Five particles with a Gaussian well in two dimensions: the lowest level of each permutation symmetry

Five particles of equal mass move in the two-dimensional continuum at zero total momentum, with H = Σpᵢ²/2m + Σv(rᵢⱼ) over 10 pairs and v(r) = −20 exp(−r²). Units are ħ = m = 1. Functions of their positions are sorted by Young diagrams, from the symmetric [5] to the antisymmetric [1,1,1,1,1]. Bound the bottom E of the spectrum for each diagram. Which orderings follow?

Bounds and ranges are rounded outwards (lower ends down, upper ends up). Gaps come from the printed numbers.

Pairs. At zero total momentum H is the sum over pairs of ap² + v with a = 2/5 (Hall–Post), so an even pair is above that operator's lowest even level, and an odd pair above its lowest odd one (0 if there is none). These are at least −14.76 and −9.95. On average, even pairs outnumber odd ones by the diagram's content, Σ(column − row).
Stars. H is also half the sum, over each choice of a central particle, of the others moving independently around it in ap² + v with a = 1/4 (Lévy-Leblond). They must fill its levels as if each column of the diagram were one kind of fermion. Let Fₙ be the sum of the lowest n states; labels such as 1p count the levels within a partial wave. A column of length n then contributes [(5 − n)Fₙ + nFₙ₋₁]/2. The lowest states are at or above −15.79 (1s), −11.84 (1p ×2) and −8.44 (2s).
diagram | content | even, odd pairs | pairs: E ≥
[5] | 10 | 10, 0 | −147.6
[4,1] | 5 | 7.5, 2.5 | −135.6
[3,2] | 2 | 6, 4 | −128.4
[3,1,1] | 0 | 5, 5 | −123.6
[2,2,1] | −2 | 4, 6 | −118.8
[2,1,1,1] | −5 | 2.5, 7.5 | −111.6
[1,1,1,1,1] | −10 | 0, 10 | −99.5
Stars beat pairs for none of these; for [1,1,1,1,1] they give 2.5 F₄ ≥ −119.8.

Upper bounds come from one determinant for each column, a product that has exactly that symmetry because the columns fill nested sets of oscillator orbitals, the lowest being exp(−r²/2s), filled in the order x, y, xx, xy, …. With Q quanta, their internal kinetic energy is (Q + 4)/2s, and their potential energy is a sum of Talmi integrals Iₖ, the means of v in the densities r²ᵏ exp(−r²/2s). As v is concave in r², any tangent α + λr² lies above it, and that solvable problem bounds E from the same side (envelope theory). The gap to the best lower bound is relative to the size of the lower bound.
diagram | Q | ⟨V⟩ | s | E ≤ | envelope: E ≤ | gap
[5] | 0 | 10I₀ | 0.0824 | −147.4 | −145.4 | 0.14%
[4,1] | 1 | (15/2)I₀ + (5/2)I₁ | 0.0853 | −135.3 | −132.5 | 0.22%
[3,2] | 2 | (23/4)I₀ + (7/2)I₁ + (3/4)I₂ | 0.0883 | −123.5 | −119.8 | 3.8%
[3,1,1] | 2 | 5I₀ + 5I₁ | 0.0876 | −123.2 | −119.8 | 0.32%
[2,2,1] | 3 | (7/2)I₀ + (11/2)I₁ + I₂ | 0.0903 | −111.6 | −107.4 | 6.1%
[2,1,1,1] | 4 | (19/8)I₀ + (15/2)I₁ − (17/8)I₂ + (9/4)I₃ | 0.0945 | −100.9 | −95.3 | 9.6%
[1,1,1,1,1] | 6 | (79/8)I₁ − (19/4)I₂ + (39/8)I₃ | 0.101 | −79.1 | −71.9 | 21%

What follows. The bounds order 19 of the 21 pairs of diagrams, through chains of these steps: [5] is below [4,1]; [4,1] is below [3,2] and [3,1,1]; [3,2] and [3,1,1] are below [2,2,1] and [2,1,1,1]; [2,2,1] and [2,1,1,1] are below [1,1,1,1,1]. The step from [5] to [4,1] costs between 11.80 and 12.30.